Local energies for the Bose–Hubbard model on two triangles that share a side

The bonds ⟨ij⟩ are 1–2, 1–3, 2–3, 2–4, 3–4. N bosons have H = −Σ t(bᵢ†bⱼ + bⱼ†bᵢ) + Σ U nᵢ(nᵢ − 1)/2. Enclose the lowest eigenvalue E₀ for
  (a) N = 3; t = 1 on 2–3 and 2 elsewhere; U = 20 on sites 1, 4 and −2 elsewhere
  (b) N = 3; t = 1; U = 2
  (c) N = 3; t = 1; U = 6

Bounds are rounded outwards (lower ones down, upper ones up). Percentages come from the rounded numbers as printed.

(a) Use the symmetric wavefunction ψ of the N positions, labelled by the sites' occupations. A hop from a site with n bosons then carries a factor n. No off-diagonal element is positive, so by Perron–Frobenius some ground state is nonnegative and has every symmetry. Up to the site permutations (1 4) and (2 3), the amplitudes (with their weights) are ψ₁ on 3000 (2), ψ₂ on 2100 (12), ψ₃ on 2001 (6), ψ₄ on 1200 (12), ψ₅ on 1110 (12), ψ₆ on 1101 (12), ψ₇ on 0300 (2), ψ₈ on 0210 (6). The weight w counts the configurations that share an amplitude, times N!/Π nᵢ!. H is symmetric for the squared norm Σ wψ², and ⟨H⟩ = Σ wψ(Hψ)/Σ wψ². On the amplitudes, H acts as
  (Hψ)₁ = 60ψ₁ − 12ψ₂
  (Hψ)₂ = −2ψ₁ + 19ψ₂ − 2ψ₃ − 4ψ₄ − 4ψ₅
  (Hψ)₃ = −4ψ₂ + 20ψ₃ − 8ψ₆
  (Hψ)₄ = −4ψ₂ − 2ψ₄ − 2ψ₅ − 4ψ₆ − 2ψ₇ − 2ψ₈
  (Hψ)₅ = −4ψ₂ − 2ψ₄ − 4ψ₆ − 4ψ₈
  (Hψ)₆ = −4ψ₃ − 4ψ₄ − 4ψ₅ − ψ₆
  (Hψ)₇ = −12ψ₄ − 6ψ₇ − 3ψ₈
  (Hψ)₈ = −4ψ₄ − 8ψ₅ − ψ₇ − 4ψ₈
The row sums are 48, 7, 8, −16, −14, −13, −21, −17, so E₀ ≥ −21 (Gershgorin).

For any positive ψ, the lowest level is a weighted average of the entry-by-entry ratios Hψ/ψ, as the overlap of ψ with that nonnegative ground state shows. So the least ratio is a lower bound (Barta), while ⟨H⟩ is an upper bound. ψ = (1, 1, 1, 3, 2, 2, 5, 3) gives Hψ = (48, −5, 0, −38, −30, −26, −75, −45), with ratios of about 48, −5, 0, −12.67, −15, −13, −15, −15. The least gives E₀ ≥ −15, and ⟨H⟩ = (96 − 60 − 1368 − 720 − 624 − 750 − 810)/(2 + 12 + 6 + 108 + 48 + 48 + 50 + 54) = −1059/82 ≤ −12.9146.

ψ = (1, 2, 2, 8, 6, 5, 16, 10) gives Hψ = (36, −24, −8, −108, −84, −69, −222, −136), with ratios 36, −12, −4, −13.5, −14, −13.8, −13.875, −13.6. The least gives E₀ ≥ −14, and ⟨H⟩ = (72 − 576 − 96 − 10368 − 6048 − 4140 − 7104 − 8160)/(2 + 48 + 24 + 768 + 432 + 300 + 512 + 600) ≤ −13.5591.

Hence −14 ≤ E₀ ≤ −13.5591, a gap of 5.8% of the trial energy's depth below the best unsymmetrized configuration (at −6). Numerically (uncertified) E₀ ≈ −13.6166, so the lower bound has 87% of the slack.

(b) Now
  (Hψ)₁ = 6ψ₁ − 6ψ₂
  (Hψ)₂ = −ψ₁ + ψ₂ − ψ₃ − 2ψ₄ − 2ψ₅
  (Hψ)₃ = −2ψ₂ + 2ψ₃ − 4ψ₆
  (Hψ)₄ = −2ψ₂ + 2ψ₄ − 2ψ₅ − 2ψ₆ − ψ₇ − ψ₈
  (Hψ)₅ = −2ψ₂ − 2ψ₄ − 2ψ₆ − 2ψ₈
  (Hψ)₆ = −2ψ₃ − 2ψ₄ − 2ψ₅ − ψ₆
  (Hψ)₇ = −6ψ₄ + 6ψ₇ − 3ψ₈
  (Hψ)₈ = −2ψ₄ − 4ψ₅ − ψ₇
The row sums are 0, −5, −4, −6, −8, −7, −3, −7, so E₀ ≥ −8.

ψ = (2, 3, 3, 4, 5, 5, 4, 5) gives Hψ = (−6, −20, −20, −27, −34, −29, −15, −32), with ratios of about −3, −6.67, −6.67, −6.75, −6.8, −5.8, −3.75, −6.4. The least gives E₀ ≥ −34/5 = −6.8, and ⟨H⟩ = (−24 − 720 − 360 − 1296 − 2040 − 1740 − 120 − 960)/(8 + 108 + 54 + 192 + 300 + 300 + 32 + 150) = −165/26 ≤ −6.3461.

ψ = (6, 11, 11, 14, 18, 16, 11, 17) gives Hψ = (−30, −70, −64, −90, −116, −102, −69, −111), with ratios of about −5, −6.36, −5.82, −6.43, −6.44, −6.375, −6.27, −6.53. The least gives E₀ ≥ −111/17 ≥ −6.5295, and ⟨H⟩ = (−360 − 9240 − 4224 − 15120 − 25056 − 19584 − 1518 − 11322)/(72 + 1452 + 726 + 2352 + 3888 + 3072 + 242 + 1734) ≤ −6.3838.

Hence −6.5295 ≤ E₀ ≤ −6.3838, a gap of 2.3% of the trial energy's depth below the best unsymmetrized configuration (at 0). Numerically E₀ ≈ −6.3882, so the lower bound has 97% of the slack.

(c) Now
  (Hψ)₁ = 18ψ₁ − 6ψ₂
  (Hψ)₂ = −ψ₁ + 5ψ₂ − ψ₃ − 2ψ₄ − 2ψ₅
  (Hψ)₃ = −2ψ₂ + 6ψ₃ − 4ψ₆
  (Hψ)₄ = −2ψ₂ + 6ψ₄ − 2ψ₅ − 2ψ₆ − ψ₇ − ψ₈
  (Hψ)₅ = −2ψ₂ − 2ψ₄ − 2ψ₆ − 2ψ₈
  (Hψ)₆ = −2ψ₃ − 2ψ₄ − 2ψ₅ − ψ₆
  (Hψ)₇ = −6ψ₄ + 18ψ₇ − 3ψ₈
  (Hψ)₈ = −2ψ₄ − 4ψ₅ − ψ₇ + 4ψ₈
The row sums are 12, −1, 0, −2, −8, −7, 9, −3, so E₀ ≥ −8.

ψ = (1, 2, 3, 3, 5, 5, 2, 3) gives Hψ = (6, −10, −6, −11, −26, −27, 9, −16), with ratios of about 6, −5, −2, −3.67, −5.2, −5.4, 4.5, −5.33. The least gives E₀ ≥ −27/5 = −5.4, and ⟨H⟩ = (12 − 240 − 108 − 396 − 1560 − 1620 + 36 − 288)/(2 + 48 + 54 + 108 + 300 + 300 + 8 + 54) = −2082/437 ≤ −4.7643.

ψ = (2, 7, 9, 10, 19, 19, 5, 12) gives Hψ = (−6, −34, −36, −47, −96, −95, −6, −53), with ratios of about −3, −4.86, −4, −4.7, −5.05, −5, −1.2, −4.42. The least gives E₀ ≥ −96/19 ≥ −5.0527, and ⟨H⟩ = (−24 − 2856 − 1944 − 5640 − 21888 − 21660 − 60 − 3816)/(8 + 588 + 486 + 1200 + 4332 + 4332 + 50 + 864) ≤ −4.8809.

Hence −5.0527 ≤ E₀ ≤ −4.8809, a gap of 3.5% of the trial energy's depth below the best unsymmetrized configuration (at 0). Numerically E₀ ≈ −4.8906, so the lower bound has 94% of the slack.